Random isotopes in a harmonic chain: the zero-point energy

Atoms of mass 1 on the infinite chain have one displacement x each. A site has 2 neighbours. A bond costs ½K(x_i − x_j)², with K = 1, and each site has a tether x². Independently, with probability 1/3, each atom has its mass multiplied by 2.
Bound the quantum ground-state energy per atom, e, with ħ = 1.

Bounds and ranges, including those in percent, are rounded outwards (lower ends down, upper ends up). Gaps and other percentages come from the printed bounds.

Let ξ = 1 or 1/2 be the factor on an atom's inverse mass, so that ξ_k = ⟨ξᵏ⟩ = 5/6, 3/4, 17/24, 11/16, 65/96. With D the force-constant matrix in mass-weighted coordinates, e = ½ tr √D per atom. This is 0.983342 to 0.983343 if every ξ = 1, and 0.695328 to 0.695329 if every ξ = 1/2. It is jointly concave in the ξ's and, as a trace norm, jointly convex in their square roots. By Jensen's inequality, the uniform crystal with ξ = 5/6 gives e ≤ 0.8977, and that with ξ = 0.8142 ≤ ⟨√ξ⟩² gives e ≥ 0.8872. The latter is also the energy of two pure domains, up to rounding.

At most μ₀ = 1 mode per atom can have ω > 0. The moments μ_k = tr Dᵏ per atom are sums over closed walks on the atoms. Staying has the weight 4/m, and stepping along a bond −K/m. Using one atom j times brings a factor ξ_j:
μ₁ = 4ξ₁ = 10/3
μ₂ = 16ξ₂ + 2ξ₁² = 241/18
μ₃ = 64ξ₃ + 24ξ₁ξ₂ = 181/3
μ₄ = 256ξ₄ + 128ξ₁ξ₃ + 66ξ₂² + 4ξ₁²ξ₂ = 20935/72
μ₅ = 1024ξ₅ + 640ξ₁ξ₄ + 680ξ₂ξ₃ + 40ξ₁²ξ₃ + 40ξ₁ξ₂² = 157645/108

Now 2e sums ω over the modes, and μ_k sums ω²ᵏ. By Hölder's inequality, e ≤ ½√(μ₀μ₁) ≤ 0.9129 and e ≥ ½√(μ₁³/μ₂) ≥ 0.8316. Polynomials that are nonnegative for ω ≥ 0 and have no odd power beyond ω, summed over the modes, do better:
(ω − 1.5)²(ω − 2)²(ω² + 7ω + 15.25) = ω⁶ − 15.5ω⁴ + 140.3125ω² − 257.25ω + 137.25 ≥ 0, so 514.5e ≤ 137.25μ₀ + 140.3125μ₁ − 15.5μ₂ + μ₃, or e ≤ 0.8898.
ω(ω − 1.5)²(ω − 2.5)²(316ω³ + 2528ω² + 7201ω + 7680) = 316ω⁸ − 5597ω⁶ + 36387.25ω⁴ − 129135.9375ω² + 108000ω ≥ 0, so 216000e ≥ 129135.9375μ₁ − 36387.25μ₂ + 5597μ₃ − 316μ₄, or e ≥ 0.8753.

Such polynomials with n double roots need the moments up to μ_2n, and the best roots are Gauss nodes. The moments are exact, from an expansion in the fluctuations of ξ with the listed number of terms.
n | μ_2n/μ_(2n−1) | terms | e ≥ | e ≤ | gap/upper bound | seconds from n − 1 to n
2 | 4.82 | 66 | 0.8807 | 0.8888 | 0.91% | 0.002
3 | 5.16 | 182 | 0.88663 | 0.88763 | 0.11% | 0.002
4 | 5.33 | 458 | 0.887418 | 0.887538 | 0.014% | 0.003
5 | 5.44 | 1052 | 0.887512 | 0.887531 | 0.0021% | 0.005
6 | 5.51 | 2352 | 0.887526 | 0.887530 | 0.00045% | 0.005
In all, 0.887526 ≤ e ≤ 0.887530.

The random mixture lies 0.021% to 0.022% above two pure domains, so zero-point motion strictly favours demixing. At other probabilities, with n = 15:
probability | μ₁ | μ₂ | e ≥ | e ≤ | excess over domains
0.1 | 3.8 | 16.605 | 0.954618 | 0.954619 | 0.008% to 0.009%
0.25 | 3.5 | 14.53125 | 0.911500 | 0.911501 | 0.017% to 0.018%
0.5 | 3 | 11.125 | 0.839550 | 0.839551 | 0.025% to 0.026%
0.75 | 2.5 | 7.78125 | 0.767492 | 0.767493 | 0.020% to 0.022%
0.9 | 2.2 | 5.805 | 0.724206 | 0.724207 | 0.010% to 0.011%